Bazley's bounds for two electrons on a 3-sphere, with screened Coulomb repulsion

Two electrons on the surface of a 3-sphere in ℝ⁴ have H = −½(∇₁² + ∇₂²) + V, with V = 2/(r + r³) along the chord r, for unit radius. E is the lowest level of symmetry ¹S, whose states are functions of r alone.

Bounds are rounded outwards (lower ones down, upper ones up). Gaps and other percentages come from the printed numbers.

Write the state as f(r) times the free state with orbital momenta 0 and 0. On f, H = K + V, and means ⟨…⟩ have the weight r²(4 − r²)^(1/2) on [0, 2]. Here Krᵏ = ¼k(k + 4) rᵏ − k(k + 1) rᵏ⁻², so Kr² = −6 + 3r² and Kr⁴ = −20r² + 8r⁴. ⟨Krᵏ⟩ = 0 and ⟨r⟩ = μ = (64/15)/π ≈ 1.358122 give ⟨r²⟩ = 2, ⟨r³⟩ = (16/7)μ, ⟨r⁴⟩ = 5, ⟨r⁵⟩ = (128/21)μ, ⟨r⁶⟩ = 14, ⟨r⁷⟩ = (4096/231)μ, ⟨r⁸⟩ = 42, ⟨r⁹⟩ = (163840/3003)μ and ⟨r¹¹⟩ = (524288/3003)μ.

K has eigenfunctions f₀ = 1, f₁ = 1 − (1/2)r² and f₂ = 1 − (4/3)r² + (1/3)r⁴, at 0, 3 and 8, and ⟨f₁²⟩ = ⟨1 − r² + (1/4)r⁴⟩ = 1 − 2 + 5/4 = 1/4 and ⟨f₂²⟩ = ⟨1 − (8/3)r² + (22/9)r⁴ − (8/9)r⁶ + (1/9)r⁸⟩ = 1 − 16/3 + 110/9 − 112/9 + 14/3 = 1/9. If P projects on the first n, Schwarz's inequality gives Bazley's V ≥ P(PV⁻¹P)⁻¹P. K plus this smaller operator is an n × n matrix with all other levels untouched, so its levels are lower bounds. V⁻¹ = (r + r³)/2 needs
⟨f₀|r + r³|f₀⟩ = ⟨r + r³⟩ = μ + (16/7)μ = (23/7)μ
⟨f₀|r + r³|f₁⟩ = ⟨r + (1/2)r³ − (1/2)r⁵⟩ = μ + (8/7)μ − (64/21)μ = −(19/21)μ
⟨f₁|r + r³|f₁⟩ = ⟨r − (3/4)r⁵ + (1/4)r⁷⟩ = μ − (32/7)μ + (1024/231)μ = (199/231)μ
⟨f₀|r + r³|f₂⟩ = ⟨r − (1/3)r³ − r⁵ + (1/3)r⁷⟩ = μ − (16/21)μ − (128/21)μ + (4096/693)μ = (37/693)μ
⟨f₁|r + r³|f₂⟩ = ⟨r − (5/6)r³ − (5/6)r⁵ + (5/6)r⁷ − (1/6)r⁹⟩ = μ − (40/21)μ − (320/63)μ + (10240/693)μ − (81920/9009)μ = −(2711/9009)μ
⟨f₂|r + r³|f₂⟩ = ⟨r − (5/3)r³ − (2/9)r⁵ + (14/9)r⁷ − (7/9)r⁹ + (1/9)r¹¹⟩ = (1477/3861)μ.
Normalized, V⁻¹ ≈ [[2.231, −1.229, 0.1088], [−1.229, 2.340, −1.226], [0.1088, −1.226, 2.338]], which is inverted before rounding.
n = 1 gives the level 2/((23/7)μ) ≈ 0.448 < 3, so E ≥ 0.448.
For n = 2, inverting and adding K gives [[0.6305, 0.3311], [0.3311, 3.6012]], with lowest eigenvalue 2.11585 − √(1.48535² + 0.3311²) ≈ 0.594 < 8, so E ≥ 0.594.
For n = 3, inverting and adding K gives [[0.7057, 0.4873, 0.2227], [0.4873, 3.9257, 0.4628], [0.2227, 0.4628, 8.6601]], with lowest eigenvalue 0.631 < 15, so E ≥ 0.630.

Rayleigh–Ritz in the same functions gives upper bounds. Here are the bounds on E, with gaps relative to V's shift of this level, about 0.651.
n | lower | upper | gap
1 | 0.448 | 0.782 | 51%
2 | 0.594 | 0.666 | 11%
4 | 0.641 | 0.653 | 1.8%
8 | 0.6495 | 0.6516 | 0.32%
16 | 0.65100 | 0.65145 | 0.069%
32 | 0.65132 | 0.65143 | 0.017%
The last step divides the gap by 0.069/0.017 ≈ 4.1 ≈ 2^2.0, and 95% of the rest is the lower bound's, measured from the middle of the final enclosure. Even functions miss the cusp f′(0)/f(0) = 1. Inner projections and Rayleigh–Ritz on 8 powers of r, odd ones included (40 ms), give 0.651425001 ≤ E ≤ 0.651425016.